Is there a gap in a qutrit chain with the moves 01 ↔ 10 and 11 ↔ 22?

Each site of an infinite chain has the states |0⟩, |1⟩, |2⟩, and H = Σhᵢ, where hᵢ acts on 2 consecutive sites as 2P₁ + 3P₂ + P₃, with orthogonal projectors on
P₁: 2|01⟩ − |10⟩
P₂: |11⟩ − |22⟩
P₃: |20⟩
Bound Δ, the infimum of the positive spectrum over all finite defects and domain walls between zero-energy states.

All bounds are rounded outwards (lower ones down, upper ones up).

The moves conserve the count N(1) + N(2). Up to period 3, the repeating patterns on which no term acts are 0 and 12.

On 3 sites, h₁+h₂ splits the strings on which it acts into connected classes:
001 010 100: [[8,−4,0], [−4,10,−4], [0,−4,2]]/5, eigenvalues 0, 6/5, 14/5
011 022 101 110 220: [[31,−15,−8,0,0], [−15,15,0,0,0], [−8,0,20,−8,0], [0,0,−8,19,−15], [0,0,0,−15,25]]/10, characteristic polynomial 50x⁵ − 550x⁴ + 2093x³ − 3201x² + 1770x − 288, eigenvalues 0.282, 0.624, 2.02, 3.80, …
012 102: [[8,−4], [−4,2]]/5, eigenvalues 0, 2
020 (and 3 more with this spectrum): 1
111 122 221 (and 1 more with this spectrum): [[6,−3,−3], [−3,3,0], [−3,0,3]]/2, eigenvalues 0, 3/2, 9/2
201 210: [[13,−4], [−4,2]]/5, characteristic polynomial 5x² − 15x + 2, eigenvalues (15 − √185)/10, (15 + √185)/10

Lower bounds. Let εₘ be the least nonzero level of m consecutive terms with open ends. Terms more than 1 apart commute, so their products are ≥ 0, and ‖h‖ ≤ 3. Squaring the block and adding its translates, as Knabe did, then gives Δ ≥ (mεₘ − 3)/(m − 1), which no length below makes positive. A semidefinite program also looks for a γ for which H² − γH splits into positive m-term pieces and positive distant products, so Δ ≥ γ.
m | largest matrix | εₘ ≥ | in the class of | unknowns in the program | γ | seconds
2 | 5 | 0.1398 | 201 | 3 | fails (≈ −1.3) | 0.01
3 | 10 | 0.1398 | 0201 | 32 | fails (≈ −0.029) | 0.03
4 | 22 | 0.1398 | 00201 | 207 | none | 0.1
5 | 54 | 0.1047 | 011212 | – | not run | 0.06
6 | 123 | 0.0775 | 0112121 | – | not run | 0.1
7 | 281 | 0.0594 | 01121212 | – | not run | 0.6

Upper bounds. H maps a finite defect in such patterns only to other shapes and positions of it, and any positive level among these is at least Δ (z is the Bloch phase per step, tried at ±1). A search of dozens of defects for low levels gave these examples:
- …000 1 000… only hops, in steps of 1. On it 5H = 10 − 4z − 4z⁻¹. At z = 1 this is 2/5.
- …000 20 1212… and …000 210 2121… form a closed class, which stays in place. On it 5H = [[13,−4], [−4,2]]. Here the lowest level is (15 − √185)/10 ≤ 0.1399.
- …1212 2 2121… and …2121 1 1212… form a closed class, which travels in steps of 2. On it 2H = [[6,−3−3z⁻¹], [−3−3z,6]]. Its rank is 1 at z = 1, with null vector (1, 1), but 2 at z = −1. So a band rises continuously from zero, as about 1.5 times the squared change in wave number.

Hence Δ = 0, and no block of any length could give a positive bound.